Lower bounds from smaller clusters, for charges (+3, +3, −4, −2) of masses (3, 3, 1.5, 1) in a plane

Four point charges move in a continuous plane, with H = Σ pᵢ²/2mᵢ + Σᵢ<ⱼ qᵢqⱼ/rᵢⱼ and ħ = 1. Particles 1 to 4 have charges +3, +3, −4, −2 and masses 3, 3, 1.5, 1. E is the bottom of the spectrum, at zero total momentum, with identical particles symmetric in space. Labels such as 13 name groups of particles. Bound E by splitting H.

Bounds are rounded outwards (lower ones down, upper ones up). Gaps, and percentages of them, come from the printed numbers.

If H is split into pieces, E is at least the sum of their ground energies. An attraction −g/r with kinetic energy νk²/2, where the momentum k is conjugate to the separation, has the ground energy −2g²/ν. An isolated pair has ν = 1/mᵢ + 1/mⱼ:
attracting pairs | g | ν | energy alone
13, 23 | 12 | 1 | −288
14, 24 | 6 | 4/3 | −54

Drop the repulsions (12, 34) and divide each particle's kinetic energy equally among its attractions. Rounded down, the pairs get ν₁₃ = ν₂₃ = 0.5; ν₁₄ = ν₂₄ = 2/3, so E ≥ −2[2 × 144/0.5 + 2 × 36/(2/3)] = −1368.0. Better, particle 1 gives all to 13; 2 gives all to 23; 3 gives 0.5 to 13 and 0.5 to 23; 4 gives 0.5 to 14 and 0.5 to 24. Then ν₁₃ = ν₂₃ = 2/3; ν₁₄ = ν₂₄ = 0.5, and E ≥ −2[2 × 144/(2/3) + 2 × 36/0.5] = −1152.0.

At zero total momentum p₁ can be eliminated, and any combination Σcₙpₙ with cⱼ − cᵢ = 1 (and c₁ = 0) is conjugate to the separation of i and j. A semidefinite program picks
k₁₃ = 0.598p₂ + p₃ + 0.401p₄, ν₁₃ = 0.845
k₁₄ = 0.208p₂ + 0.14p₃ + p₄, ν₁₄ = 0.715
k₂₃ = −0.598p₂ + 0.402p₃ − 0.197p₄, ν₂₃ = 0.845
k₂₄ = −0.208p₂ − 0.069p₃ + 0.792p₄, ν₂₄ = 0.715
To three decimals, Σνk² is 0.666p₂² + 0.999p₃² + 1.332p₄² + 0.667p₂·p₃ + 0.666p₂·p₄ + 0.666p₃·p₄, and twice the kinetic energy is 0.667p₂² + p₃² + 1.333p₄² + 0.667p₂·p₃ + 0.667p₂·p₄ + 0.667p₃·p₄. Unrounded, the latter minus the former is positive semidefinite. So E ≥ −2[2 × 144/0.845 + 2 × 36/0.715] ≥ −883.1.

A triple can also keep part of a repulsion. Each takes a positive part of the kinetic form, which fixes its three ν (rounded here, with their shares of the isolated values; the rest of each is spent in triples that lack that pair). Its energy is at least inf (hφ)/φ for its Hamiltonian h and any φ > 0 (Barta). Here log φ is a polynomial of 255 terms in compactified distances, and Bernstein expansions verify the infimum. With optimized shares:
134 (and likewise 234): potential −2.52/r₁₃ − 6/r₁₄ + 4/r₃₄, with ν₁₃ = 0.2167 (22%), ν₁₄ = 0.8915 (67%), ν₃₄ = 0.4298 (26%). Its pair 14 alone would have −80.76, and the triple is above −81.88.
123: potential −9.48/r₁₃ − 9.48/r₂₃ + 9/r₁₂, with ν₁₃ = 0.7763 (78%), ν₂₃ = 0.7763 (78%), ν₁₂ = 0.2884 (43%). Its pair 13 alone would have −231.5, and the triple is above −281.25.
No attraction goes to 124. So E ≥ −2 × 81.88 − 281.25 ≥ −445.1.

From above, 200 correlated Gaussians give E ≤ −412.9, in ball arithmetic. Relative to that energy:
pieces | E ≥ | gap | seconds
pairs, equal shares | −1368.0 | 231% | –
pairs, tuned shares | −1152.0 | 179% | –
pairs, mixed momenta | −883.1 | 114% | 0.02
triples | −445.1 | 7.8% | 110
Thus −445.1 ≤ E ≤ −412.9, from the row for triples. Triples close 93% of the gap that pairs leave.

The rest is uncertified. The triples' own trial energies add up to −439.9, so up to about 16% of their gap comes from bounding them, and the rest from the splitting. With the repulsions dropped, the best triples would give about −847. In the Gaussian state the repulsion is 176 (12) and 92.8 (34), or 57% of the pairs' gap of 470.2. Each triple's mean in that state exceeds its bound. The last column is the loss, relative to |E|, of the best splitting without that triple and its copies.
triple | mean | excess, over all copies | loss without it
134 (×2) | −70.30 | 23.16 | 28%
123 | −272.37 | 8.88 | 56%

The relaxations' optimal ⟨1/r⟩, beside the Gaussian state's:
pairs | coupling | pairs' optimum | triples' optimum | Gaussians
12 | +9 | dropped | 17 | 19.5
13, 23 | −12 | 56.8 | 37 | 38.6
14, 24 | −6 | 33.6 | 19 | 14.1
34 | +8 | dropped | 11 | 11.6